How much charge puts FeH²⁶⁺'s 1sσ level at −312.5?

An electron in ℝ³ has H = −½Δ − λ(26/r_A + 1/r_B) in atomic units, with A and B fixed 0.04 apart. 1sσ is the lowest level with axial angular momentum 0. We enclose the coupling λ at which its energy is −312.5.

Bounds are rounded outwards (lower ones down, upper ones up), and the denominator ⟨P·WP⟩ is rounded down. Gaps come from the printed bounds.

Put ξ = (r_A+r_B)/0.04, η = (r_B−r_A)/0.04 and ψ = e^(−0.5ξ)P(ξ,η). Times 2r_Ar_B, the equation becomes LP = λWP, with W = 1.08ξ + η ≥ 0.08 and
LP = −(ξ²−1)(P_ξξ − P_ξ) − 2ξ(P_ξ − 0.5P) − (1−η²)(P_ηη − 0.25P) + 2ηP_η.
L is symmetric for the weight e^(−ξ), under which ξ and η are independent, with ⟨ξ⟩ = 2, ⟨ξ²⟩ = 5, ⟨η²⟩ = 1/3, ⟨η⁴⟩ = 1/5, ⟨η⁶⟩ = 1/7, ⟨η⁸⟩ = 1/9 and ⟨η¹⁰⟩ = 1/11.

λ is the lowest eigenvalue of this problem, and Temple's bound needs a floor ρ under the second. The values of 1/λ are the eigenvalues of the attraction relative to −½Δ + 312.5. For one charge Z they are (1/25)Z times 1 (once), 1/2, 1/3, …, from hydrogen's levels at m = 0. By Weyl's inequality, the sum's second is at most A's second plus B's first. So 1/λ₂ ≤ (26/25)(1/2) + (1/25)(1), and ρ = 25/14 will do. Adding the two top ones already gives λ ≥ 25/27.

L acts as
L(1) = 0.25 + ξ − 0.25η²,
L(η) = 2.25η + ξη − 0.25η³,
L(η²) = −2 + 6.25η² + ξη² − 0.25η⁴,
L(η³) = −6η + 12.25η³ + ξη³ − 0.25η⁵,
so P = 43 + 20η + 5η² + η³ has LP = 0.75 + 43ξ + 39η + 20ξη + 20.5η² + 5ξη² + 7.25η³ + ξη³ − 1.25η⁴ − 0.25η⁵ and WP = 46.44ξ + 43η + 21.6ξη + 20η² + 5.4ξη² + 5η³ + 1.08ξη³ + η⁴.
Then ⟨P·LP⟩/⟨P·WP⟩ ≈ 4910.903/5251.790, the mean, is between 0.93509 and 0.9351, so λ ≤ 0.9351. The residual f = LP − 0.94WP is
0.75 − 0.6536ξ − 1.42η − 0.304ξη + 1.7η² − 0.076ξη² + 2.55η³ − 0.0152ξη³ − 2.19η⁴ − 0.25η⁵.
Averaged over η, f² is about 0.9208 − 1.193ξ + 0.4942ξ², and its exact coefficients give ⟨f²⟩ ≤ 1.01. The variance is at most ⟨f²/W⟩/⟨P·WP⟩, and W ≥ 0.08 puts that under 1.01/(0.08×5251.790) ≤ 0.00241. Temple's bound, mean − variance/(ρ − mean), is λ ≥ 0.93509 − 0.00241/(25/14 − 0.9351) ≥ 0.9322.

Goerisch's device recovers what W ≥ 0.08 wastes: for any polynomial w, ⟨f²/W⟩ ≤ 2⟨fw⟩ − ⟨Ww²⟩ + ⟨(f−Ww)²⟩/0.08. From 12.7 at w = 0, the best w of degrees (0,1) in ξ and η gives 4.20 (λ ≥ 0.93414), (1,2) gives 2.60 (λ ≥ 0.93450), (1,4) gives 1.21 (λ ≥ 0.93481), (2,6) gives 0.708 (λ ≥ 0.93493) and (4,8) gives 0.456 (λ ≥ 0.93498).

At w = 0, dropping any term but the 43 from 43 + 20η + 5η² + η³ leaves only λ ≤ 1.000 without 20η, [0.680, 0.938] without 5η² and [0.924, 0.936] without η³.

Lehmann's method maximizes Temple's bound over all P of given degrees in ξ and η, still with ρ = 25/14. The small w has the same degrees as P, and the large w, which the gap refers to, one more in ξ and two more in η. Each row raises whichever degree turns out to help more.
degrees | λ ≥ (small w) | λ ≥ (large w) | λ ≤ | gap/λ | time
(0,0) | none | 0.591 | 1.004 | 44% | 2 ms
(0,1) | 0.786 | 0.917 | 0.938 | 2.2% | 3 ms
(0,2) | 0.93009 | 0.93439 | 0.93513 | 0.079% | 8 ms
(0,3) | 0.93456 | 0.93496 | 0.93509 | 0.014% | 6 ms
(1,3) | 0.934963 | 0.935043 | 0.935079 | 0.0038% | 20 ms
(2,3) | 0.935034 | 0.935064 | 0.935078 | 0.0015% | 40 ms
(3,3) | 0.9350524 | 0.9350704 | 0.9350773 | 0.00074% | 70 ms
(3,4) | 0.9350688 | 0.9350738 | 0.9350771 | 0.00035% | 0.1 s
(4,4) | 0.9350741 | 0.9350758 | 0.9350771 | 0.00014% | 0.2 s

By scaling, charges 26 and 1 at the distance 0.04λ have the energy (−312.5)/λ². By the virial theorem, distance times energy falls as they part, so FeH²⁶⁺ at 0.04 has 1sσ below (−312.5)/0.935078 ≤ −334.1.